Testing a 2-RDM bound against second-order perturbation theory: 10 electrons in 7 orbitals of the singlet [N]NC=O with its N1–N2 bond stretched to 1.40 Å

The singlet CH₂N₂O (SMILES [N]NC=O, with its heavy atoms numbered from the left), with its N1–N2 bond stretched from 1.21 to 1.40 Å. It lies in the xy plane. Bond lengths in Å: C–O 1.19. We keep 10 electrons in 7 localized RHF/6-31G* orbitals, and freeze the other 20. Filled in the mean field: 1 = s(N1), 2 = πz(N1–N2), 3 = πz(C–O), 4 = p(O), 5 = p(N1). Empty: 6 = πz*(N1–N2), 7 = πz*(C–O).

H = Σ h_pq E_pq + ½ Σ (pq|rs)(E_pq E_rs − δ_qr E_ps), where E_pq = a_p†a_q + b_p†b_q, and a and b annihilate up and down electrons. Our bounds are for this finite model, defined by these rounded integrals, with h_pq = h_qp, (pq|rs) = (qp|rs) = (rs|pq) and all others zero. Repulsion integrals under 3 were replaced by their mean field. All energies are in millihartree.
h11 = −3960, h22 = −3397, h33 = −3436, h44 = −3478, h55 = −3637, h66 = −3592, h77 = −2959, h14 = −15, h15 = 19, h23 = 6, h26 = −180, h27 = 34, h36 = 22, h37 = 197, h45 = −7, h67 = 49
(11|11) = 739, (11|22) = 336, (11|33) = 152, (11|44) = 141, (11|55) = 638, (11|66) = 622, (11|77) = 180, (22|22) = 550, (22|33) = 243, (22|44) = 225, (22|55) = 366, (22|66) = 424, (22|77) = 310, (33|33) = 602, (33|44) = 593, (33|55) = 166, (33|66) = 182, (33|77) = 515, (44|44) = 739, (44|55) = 154, (44|66) = 170, (44|77) = 476, (55|55) = 665, (55|66) = 584, (55|77) = 201, (66|66) = 640, (66|77) = 220, (77|77) = 546
(12|12) = 15, (15|15) = 116, (16|16) = 109, (23|23) = 6, (25|25) = 6, (26|26) = 97, (27|27) = 33, (34|34) = 28, (36|36) = 6, (37|37) = 144, (47|47) = 12, (56|56) = 29, (67|67) = 8
(11|14) = −3, (11|23) = −13, (11|26) = 125, (11|27) = −27, (11|36) = −33, (11|37) = 23, (11|67) = 7, (22|14) = 3, (22|23) = −3, (22|26) = −82, (22|27) = −69, (22|36) = −9, (22|37) = 45, (22|67) = 37, (33|15) = −5, (33|26) = −36, (33|27) = 47, (33|36) = 34, (33|37) = −99, (33|67) = −25, (44|14) = −3, (44|15) = −4, (44|23) = −7, (44|26) = −34, (44|27) = 39, (44|36) = 38, (44|37) = −148, (44|67) = −26, (55|23) = −12, (55|26) = 102, (55|27) = −31, (55|36) = −29, (55|37) = 27, (55|67) = 9, (66|23) = −14, (66|26) = 91, (66|27) = −44, (66|36) = −31, (66|37) = 27, (66|67) = 16, (77|15) = −8, (77|23) = 17, (77|26) = −51, (77|27) = 45, (77|36) = 19, (77|37) = 13, (77|67) = −13
(12|13) = −3, (12|16) = 39, (13|16) = −8, (15|27) = −3, (15|37) = −3, (23|26) = −5, (23|27) = 7, (23|37) = 21, (25|56) = 12, (26|27) = 19, (26|36) = −11, (26|37) = −7, (26|67) = −15, (27|36) = 3, (27|37) = 3, (27|67) = −14, (34|46) = 3, (34|47) = −16, (36|37) = −18, (37|67) = 12

To see why a bound on the energy E of the lowest singlet is loose, we weaken the correlation. Let F = Σ ε_p n_p, where ε is the diagonal of the Fock matrix, and replace H by F + λ(H − F). Does the bound get the energy right to second order in λ, and which conditions make it do so? The variational 2-RDM (two-electron reduced density matrix) lower bound, or bootstrap, is a semidefinite program. Its unknowns are the one- and two-body moments (expectation values), and it minimizes ⟨H⟩ under conditions that the true state meets. The moments that it finds, the minimizer, need not be those of any state. They can be taken real, and averaged over spin rotations and the changes of orbitals' signs that leave H unchanged. We start with the sum rules ⟨N⟩ = 10, ⟨E_pq N⟩ = 10⟨E_pq⟩ and ⟨S²⟩ = 0, and with ⟨O†O⟩ ≥ 0 for every O that removes two electrons (the P condition), adds two (Q) or moves one (G). At each step we try further conditions, shortlist them by their results, and from that list keep the cheapest that gains at least three quarters as much as the best, as λ → 0 when we aim at weak coupling and otherwise at λ = 1.

For orbital 1, say, α1 = a1†a1, β1 = b1†b1, α1′ = 1 − α1, n1 = E11, m1 = 2 − n1, S1 is its spin, and z1 and s1 project on zero and single occupation. A configuration lists the number of electrons in each orbital. The upper bound comes from a trial state, here the lowest singlet eigenvector, at −20856.709. Its main configurations, with their weights rounded down, are 2222200 93.9%, 2202202 2.5%, 2022220 1.0%, 0222220 0.79%, 2222020 0.68%, 2122210 0.22%. Numbers are computed in floating point unless they are called proved. Proved bounds are rounded outwards. Unproved energies and gains can be off by 1 in their last digit, as we round them so that they add up. Working uses the printed numbers, an expectation value given without working uses the unrounded moments, and a 0 may be a small number rounded.

The ε_p = h_pp + Σ_i [2(pp|ii) − (pi|pi)], summed over filled i, are −818, −534, −560, −541, −446, 131 and 216. The mean-field determinant has ⟨H⟩ = −20807.
Second-order perturbation theory lowers the energy by λ² times the sum over excitations of a squared matrix element divided by the rise in F. That is 144²/1552 ≈ 13.36 for 33→77, 97²/1330 ≈ 7.07 for 22→66, 109²/1898 ≈ 6.26 for 11→66, 29²/1154 ≈ 0.73 for 55→66, 33²/1500 ≈ 0.73 for 22→77, 2·19²/1415 ≈ 0.51 for 22→67, 2·18²/1467 ≈ 0.44 for 33→67, 4(7² − (−7)·3 + 3²)/1441 ≈ 0.22 for 23→67 and 0.32 for the rest, which add up to 29.64.

At λ = 1, ½ and ¼, the lowest singlet's energy less the determinant's, divided by λ², is −49.709, −36.610 and −32.682. The gaps that P, Q and G leave, divided by λ², are 4.029, 1.081 and 0.725. Their limit as λ → 0 comes from another semidefinite program, for the first- and second-order changes in the moments, and is 0.557. It isn't zero, so P, Q and G get even the second-order energy wrong.

Step 1. We aim at weak coupling, and look at λ = ¼, with the lowest eigenvector there as the trial state. We show a few of the moments, rounded, in units of 10⁻⁶. We mostly pick ones that differ a lot from the trial state's, or that a test below depends on.
moment | meaning | trial state | minimizer
z2 | πz(N1–N2) empty | 433 | 462
m2m3 | holes in πz(N1–N2) times holes in πz(C–O) | 25 | 635
m2n7 | holes in πz(N1–N2) times electrons in πz*(C–O) | 190 | 758
n6n7 | electrons in πz*(N1–N2) times electrons in πz*(C–O) | 68 | 838
S2·S7 | spin correlation of πz(N1–N2) and πz*(C–O) | −4 | 9
E23E76 | electrons from πz(C–O) to πz(N1–N2) and from πz*(N1–N2) to πz*(C–O) | 10 | −346
E72E63 | electrons from πz(N1–N2) to πz*(C–O) and from πz(C–O) to πz*(N1–N2) | −5085 | −15823
Against the trial state, the minimizer changes the terms of H that move no electrons by +0.051. Among the others, it saves most on moving two electrons from πz(N1–N2) and πz(C–O) to πz*(N1–N2) and πz*(C–O) (−0.030), then a pair from πz(N1–N2) to πz*(C–O) (−0.015), then a pair from πz(N1–N2) to πz*(N1–N2) (−0.010).
With K = n6 + n7 electrons excited, ⟨K(K − 1)⟩/⟨K⟩ would be 1 for double excitations alone. It is 1.00 in the trial state and 1.51 in the minimizer, whose excitations come in larger bunches.

To leading order, a double excitation's probability is the square of its amplitude, the moment that moves two electrons from given filled to given empty spin orbitals. So the sum of those squares, divided by half the number of excited electrons, should be at most 1 to that order. It is 0.998 in the trial state and 1.038 in the minimizer, which gets more amplitude than it pays for in excited electrons.

To find the numbered tests, we scan thousands of simple inequalities at the minimizer, and pick a few that it breaks, favouring short ones with a large estimated gain.

Erdahl's T1 condition is ⟨O†O + OO†⟩ ≥ 0 for any sum O of products of three annihilators. The three-body terms cancel.
(1) This tests the amplitude for moving two electrons from πz(C–O) and πz*(N1–N2) to πz(N1–N2) and πz*(C–O) with the T1 operators u = a2a3b7, v = b2a3a7 and w = a3b3a6, writing (u,v) for ⟨u†v + vu†⟩.
(u,u) = ⟨α2α3β7 + α2′α3′β7′⟩ = ⟨β7 + α2′α3′ − α2′β7 − α3′β7⟩ = 742 + 159 − 192 − 708 = 1
(v,v) = ⟨β2α3α7 + β2′α3′α7′⟩ = ⟨α7 + β2′α3′ − β2′α7 − α3′α7⟩ = 742 + 159 − 192 − 714 = −5, which is already impossible
(w,w) = ⟨α3β3α6 + α3′β3′α6′⟩ = ⟨α6 + α3′β3′ − α3′α6 − β3′α6⟩ = 774 + 711 − 197 − 186 = 1102
(u,v) = ⟨−a2†b7†b2a7⟩ = 6
(u,w) = ⟨a2†b7†b3a6⟩ = −196
(v,w) = ⟨−a7†b2†b3a6⟩ = 184
For O = 4u − 4v + w, (O,O) = 16(1) + 16(−5) + 1102 − 32(6) + 8(−196) − 8(184) = −2194, which is impossible. The trial state gives 836.

(2) The spin of πz*(C–O) can couple to πz(N1–N2) only while that holds one electron, and S2·S7 is −¾ in a singlet and ¼ in a triplet. So S2·S7 ≤ ¼ s2.
⟨¼ s2 − S2·S7⟩ = ¼(14) − 9 = −5.5, which is impossible. The trial state gives 9.8.

T2 is like T1, but for products of a creator followed by two annihilators. T2′ extends T2 by letting each of its two squares add its own single annihilators, on any of the same orbitals, to O. Braces limit O to some orbitals. Three sets in braces give the orbitals for each of O's three factors. Doublet or quartet limits O to that spin.
A condition's cost is its number of Lagrange multipliers: one for an equation or inequality, and r(r + 1)/2 for each spin block with r rows, which makes 3724 for P, Q and G.
Several candidates are chosen in advance, with each factor on all the filled or all the empty orbitals. They include two blocks of T2′ that we already expect, together, to get the second order right. To search for good orbitals for another condition, we estimate the gains of many choices at the λ that we look at, solve with up to three of the most promising, and list the best at that λ. Other candidates may just take the orbitals of a numbered test. In all we solve with 17 conditions, and list 13.
condition | cost | gap/λ² at 1 | at ½ | at ¼ | as λ → 0
(1) with any coefficients | 6 | 3.896 | 0.825 | 0.437 | 0.302
(2) for every choice of orbitals | 42 | 4.027 | 1.074 | 0.700 | 0.532
T1 on {1,2,3,4,5}{6,7}{6,7} | 225 | 3.994 | 0.987 | 0.601 | 0.405
T2 on {1,2,3,4,5}†{6,7}{6,7} | 225 | 4.029 | 1.081 | 0.725 | 0.557
T2′ on {1,2,3,4,5}†{6,7}{6,7} | 610 | 3.928 | 0.781 | 0.315 | 0.055
quartet T1 | 630 | 4.029 | 1.081 | 0.725 | 0.557
quartet T2 on {2,3,4,6,7} | 1275 | 2.515 | 0.036 | 0.005 | 0.000
T2′ on {6,7}†{1,2,3,4,5}{1,2,3,4,5} | 2290 | 4.026 | 0.772 | 0.304 | 0.024
T2 on {2,3,6,7} | 2380 | 2.302 | 0.040 | 0.007 | 0.001
T2′ on {2,3,6,7}†{2,3,7}{2,6,7} | 2380 | 0.869 | 0.034 | 0.006 | 0.001
T1 on {1,2,3,4,6,7} | 2695 | 2.616 | 0.310 | 0.221 | 0.205
T2′ on {1,2,3,4,5}†{6,7}{6,7} plus T2′ on {6,7}†{1,2,3,4,5}{1,2,3,4,5} | 2900 | 3.922 | 0.690 | 0.266 | 0.000
T2 on {1,2,3,4,5}†{1,2,3,4,5}{6,7} | 6325 | 3.407 | 0.554 | 0.168 | 0.045
The cheapest that gets the second order right, to these digits, is quartet T2 on {2,3,4,6,7}. We keep T2′ on {1,2,3,4,5}†{6,7}{6,7}.

Step 2. We aim at weak coupling, and look at λ = ¼, with the lowest eigenvector there as the trial state.
moment | meaning | trial state | minimizer
m2m3 | holes in πz(N1–N2) times holes in πz(C–O) | 25 | 1022
n6n7 | electrons in πz*(N1–N2) times electrons in πz*(C–O) | 68 | 1179
E72n6 | an electron from πz(N1–N2) to πz*(C–O), times electrons in πz*(N1–N2) | 1 | 218
E72E26 | electrons from πz(N1–N2) to πz*(C–O) and from πz*(N1–N2) to πz(N1–N2) | 169 | 12
E72E63 | electrons from πz(N1–N2) to πz*(C–O) and from πz(C–O) to πz*(N1–N2) | −5085 | −7209
⟨K(K − 1)⟩/⟨K⟩ is 1.74, against 1.00 in the trial state.

The ratio of squared amplitudes to excited pairs is now 0.998.

(3) This tests the amplitude for moving an electron from πz(N1–N2) to πz*(C–O) with the T2 operators u = b2†a2a6, v = b6†a2a6 and w = b6†a6a7.
(u,u) = ⟨α2β2′α6 + α2′β2α6′⟩ = ⟨α2′ − α2′β2′ − α2′α6 + β2′α6⟩ = 463 − 451 − 458 + 444 = −2, which is already impossible
(v,v) = ⟨α2α6β6′ + α2′α6′β6⟩ = ⟨α6 − α2′α6 + α2′β6 − α6β6⟩ = 764 − 458 + 444 − 722 = 28
(w,w) = ⟨α6β6′α7 + α6′β6α7′⟩ = ⟨β6 − α6β6 + α6α7 − β6α7⟩ = 764 − 722 + 283 − 306 = 19
(u,v) = ⟨b6†b2α2′ − b6†b2α6⟩ = −22 − (−49) = 27
(u,w) = ⟨a7†b2†b6a2⟩ = −21
(v,w) = ⟨−a7†a2α6 + a7†a2β6⟩ = −36 + 73 = 37
For O = u − v + w, (O,O) = −2 + 28 + 19 − 2(27) + 2(−21) − 2(37) = −125, which is impossible. The trial state gives 36.

(4) X = α3′ + β6 − α7 takes integer values, so X(X − 1) ≥ 0.
⟨½X(X − 1)⟩ = ⟨α7 + α3′β6 − α3′α7 − β6α7⟩ = 738 + 264 − 708 − 306 = −12, which is impossible. The trial state gives 42.

We solve with 12 conditions, and list 9.
condition | cost | gap/λ² at 1 | at ½ | at ¼ | as λ → 0
(4) for every choice of orbitals | 105 | 3.895 | 0.762 | 0.311 | 0.055
(3) for every choice of orbitals | 210 | 3.928 | 0.687 | 0.267 | 0.055
T1 on {1,2,3,4,5}{6,7}{6,7} | 225 | 3.909 | 0.757 | 0.300 | 0.054
T2′ on {2,3,6,7}†{6,7}{2,3,7} | 1588 | 2.305 | 0.069 | 0.024 | 0.004
T2′ on {2,3,6}†{2,6,7}{2,3,6,7} | 1602 | 2.518 | 0.042 | 0.006 | 0.002
T2′ on {6,7}†{1,2,3,4,5}{1,2,3,4,5} | 2290 | 3.922 | 0.690 | 0.266 | 0.000
doublet T1 on {1,2,3,4,6,7} | 2485 | 2.532 | 0.199 | 0.073 | 0.032
T2′ on {2,3,6,7} | 2928 | 0.756 | 0.019 | 0.002 | 0.000
T2 on {1,2,3,4,5}†{1,2,3,4,5}{6,7} | 6325 | 3.396 | 0.532 | 0.153 | 0.028
The cheapest that gets the second order right, to these digits, is T2′ on {6,7}†{1,2,3,4,5}{1,2,3,4,5}. We keep T2′ on {2,3,6,7}†{6,7}{2,3,7}.

Step 3. We aim at full strength, and look at λ = 1. The unit is now 10⁻⁴.
moment | meaning | trial state | minimizer
m5 | holes in p(N1) | 142 | 320
m2m5 | holes in πz(N1–N2) times holes in p(N1) | 0 | 172
m5n6 | holes in p(N1) times electrons in πz*(N1–N2) | 282 | 614
S5·S7 | spin correlation of p(N1) and πz*(C–O) | 0 | −74
E62² | a pair from πz(N1–N2) to πz*(N1–N2) | −2047 | −2238
Against the trial state, the minimizer changes the terms of H that move no electrons by +3.21. Among the others, it saves most on moving a pair from πz(N1–N2) to πz*(N1–N2) (−1.86), then a pair from πz(N1–N2) to πz*(C–O) (−0.74), then an electron from πz(N1–N2) to πz*(C–O) (−0.72).
⟨K(K − 1)⟩/⟨K⟩ is 1.27, against 1.02 in the trial state.

(5) An orbital that is empty or doubly occupied acts as a spin ½ (Anderson's pseudospin), which adding a pair flips. W = ¼[(n2 − 1)(n5 − 1) + (E25² + E52²)] is a product of the pseudospins of πz(N1–N2) and p(N1). It is ¼ or −¾ if neither is singly occupied, and otherwise 0. So W ≤ ¼(1 − s5).
⟨¼(1 − s5) − W⟩ = ⟨¼ m2 + ½ z5 − ¼ m2m5 − ½ E52²⟩ = ¼(352) + ½(85) − ¼(172) − ½(200) = −12.5, which is impossible. The trial state gives 21.4. Mixing in 12.5/33.9 ≈ 37% of the trial state would repair it, so alone it can close at most that much of the gap.

(6) X = α3′ + α4′ + β6 − β5′ − α7 takes integer values, so X(X − 1) ≥ 0.
⟨½X(X − 1)⟩ = ⟨β5′ + α7 + α3′α4′ − α3′β5′ + α3′β6 − α3′α7 − α4′β5′ + α4′β6 − α4′α7 − β5′β6 + β5′α7 − β6α7⟩ = 160 + 354 + 1 − 18 + 39 − 286 − 7 + 0 − 11 − 155 + 5 − 93 = −11, which is impossible. The trial state gives 10.1. So alone it can close at most 11/21.1 ≈ 52% of the gap.

We can ask that a few orbitals have a positive reduced density matrix, with only the electron numbers and spins that the other orbitals can complete. Its higher moments are new unknowns, shared with any other condition on those orbitals.
We solve with 9 conditions, and list 8.
condition | cost | gap/λ² at 1 | at ½ | at ¼ | as λ → 0
(5) alone | 1 | 2.275 | 0.069 | 0.024 | 0.004
(6) alone | 1 | 2.254 | 0.069 | 0.024 | 0.004
T1 on {1,2,3,4,5}{6,7}{6,7} | 225 | 2.305 | 0.069 | 0.024 | 0.004
density matrix of {2,3,6,7} | 507 | 0.525 | 0.010 | 0.001 | 0.000
quartet T1 | 630 | 2.305 | 0.069 | 0.024 | 0.004
T1 on {1,2,3,4,5}{1,2,3,4,5}{6,7} | 1485 | 2.305 | 0.069 | 0.024 | 0.004
T2 on {1,2,3,4,5}†{1,2,3,4,5}{6,7} | 6325 | 2.114 | 0.064 | 0.024 | 0.004
all of T1 | 6958 | 1.306 | 0.027 | 0.006 | 0.000
The cheapest that gets the second order right, to these digits, is the density matrix of {2,3,6,7}. We keep the density matrix of {2,3,6,7}.

Step 4. We aim at full strength, and look at λ = 1.
moment | meaning | trial state | minimizer
m4 | holes in p(O) | 2 | 21
m5 | holes in p(N1) | 142 | 179
m4n7 | holes in p(O) times electrons in πz*(C–O) | 3 | 39
E72² | a pair from πz(N1–N2) to πz*(C–O) | −381 | −568
E76n7 | an electron from πz*(N1–N2) to πz*(C–O), times electrons in πz*(C–O) | −90 | −83
Against the trial state, the minimizer changes the terms of H that move no electrons by +0.43. Among the others, it saves most on moving a pair from πz(N1–N2) to πz*(C–O) (−0.62), then a pair from p(N1) to πz*(N1–N2) (−0.29), then an electron from πz*(N1–N2) to πz*(C–O) (−0.23).

(7) This tests the amplitude for moving a pair from πz(C–O) to πz*(C–O) with the T1 operators u = a4a7b7, v = a4a6b7 and w = a3b3a4.
(u,u) = ⟨α4α7β7 + α4′α7′β7′⟩ = ⟨α4′ − α4′α7 − α4′β7 + α7β7⟩ = 11 − 10 − 10 + 268 = 259
(v,v) = ⟨α4α6β7 + α4′α6′β7′⟩ = ⟨α4′ − α4′α6 − α4′β7 + α6β7⟩ = 11 − 5 − 10 + 36 = 32
(w,w) = ⟨α3β3α4 + α3′β3′α4′⟩ = ⟨1 − α3′ − β3′ − α4′ + α3′β3′ + α3′α4′ + β3′α4′⟩ = 10000 − 299 − 299 − 11 + 279 + 0 + 0 = 9670
(u,v) = ⟨−a7†a6α4′ + a7†a6β7⟩ = −(−2) + (−42) = −40
(u,w) = ⟨a7†b7†b3a3⟩ = −1578
(v,w) = ⟨a6†b7†b3a3⟩ = 299
For O = 17u − 6v + 3w, (O,O) = 289(259) + 36(32) + 9(9670) − 204(−40) + 102(−1578) − 36(299) = −527, which is impossible. The trial state gives 964.

(8) X = α2′ + α3′ + α4′ + β4′ − α7 takes integer values, so X(X − 1) ≥ 0.
⟨½X(X − 1)⟩ = ⟨α7 + α2′α3′ + α2′α4′ + α2′β4′ − α2′α7 + α3′α4′ + α3′β4′ − α3′α7 + α4′β4′ − α4′α7 − β4′α7⟩ = −5, which is impossible. The trial state gives 0.6.

We solve with 9 conditions, and list 8.
condition | cost | gap/λ² at 1 | at ½ | at ¼ | as λ → 0
T1 on {4}{3,7}{3,6,7} | 42 | 0.493 | 0.010 | 0.001 | 0.000
T2 on {4}†{5,6}{1,6,7} | 81 | 0.434 | 0.010 | 0.001 | 0.000
T1 on {1,2,3,4,5}{6,7}{6,7} | 225 | 0.525 | 0.010 | 0.001 | 0.000
density matrix of {2,3,4,7} | 507 | 0.116 | 0.005 | 0.001 | 0.000
T1 on {1,2,3,4,5}{1,2,3,4,5}{6,7} | 1485 | 0.525 | 0.010 | 0.001 | 0.000
T2′ on {6,7}†{1,2,3,4,5}{1,2,3,4,5} | 2290 | 0.525 | 0.010 | 0.001 | 0.000
doublet T1 | 6328 | 0.346 | 0.005 | 0.001 | 0.000
all of T1 | 6958 | 0.346 | 0.005 | 0.001 | 0.000
We keep the density matrix of {2,3,4,7}.

At λ = 1 the gap is now 0.116, and the error in the second-order energy has gone from 0.557 to 0.000. Leaving out each addition in turn would lose 0.000, 0.000, 1.195 and 0.409 at λ = 1. For comparison, P, Q and G would leave 1.788 with all of T1 at a cost of 6958, or 0.023 with all of T2′ at a cost of 74781.

For the conditions that we kept, the Lagrange multipliers write H as a constant plus terms with nonnegative expectation values (a sum-of-squares certificate, too long to print). Rounding them and the trial state, checking in exact arithmetic and rounding the result outwards proves −20856.825 ≤ E ≤ −20856.708.
Evaluating the certificate in the trial state shows where the remaining gap is, rounded so as to add up: 0.008 in P, 0.025 in Q, 0.049 in G, 0.021 in the density matrix of {2,3,6,7} and 0.013 in the density matrix of {2,3,4,7}. The other conditions have under 0.001 each.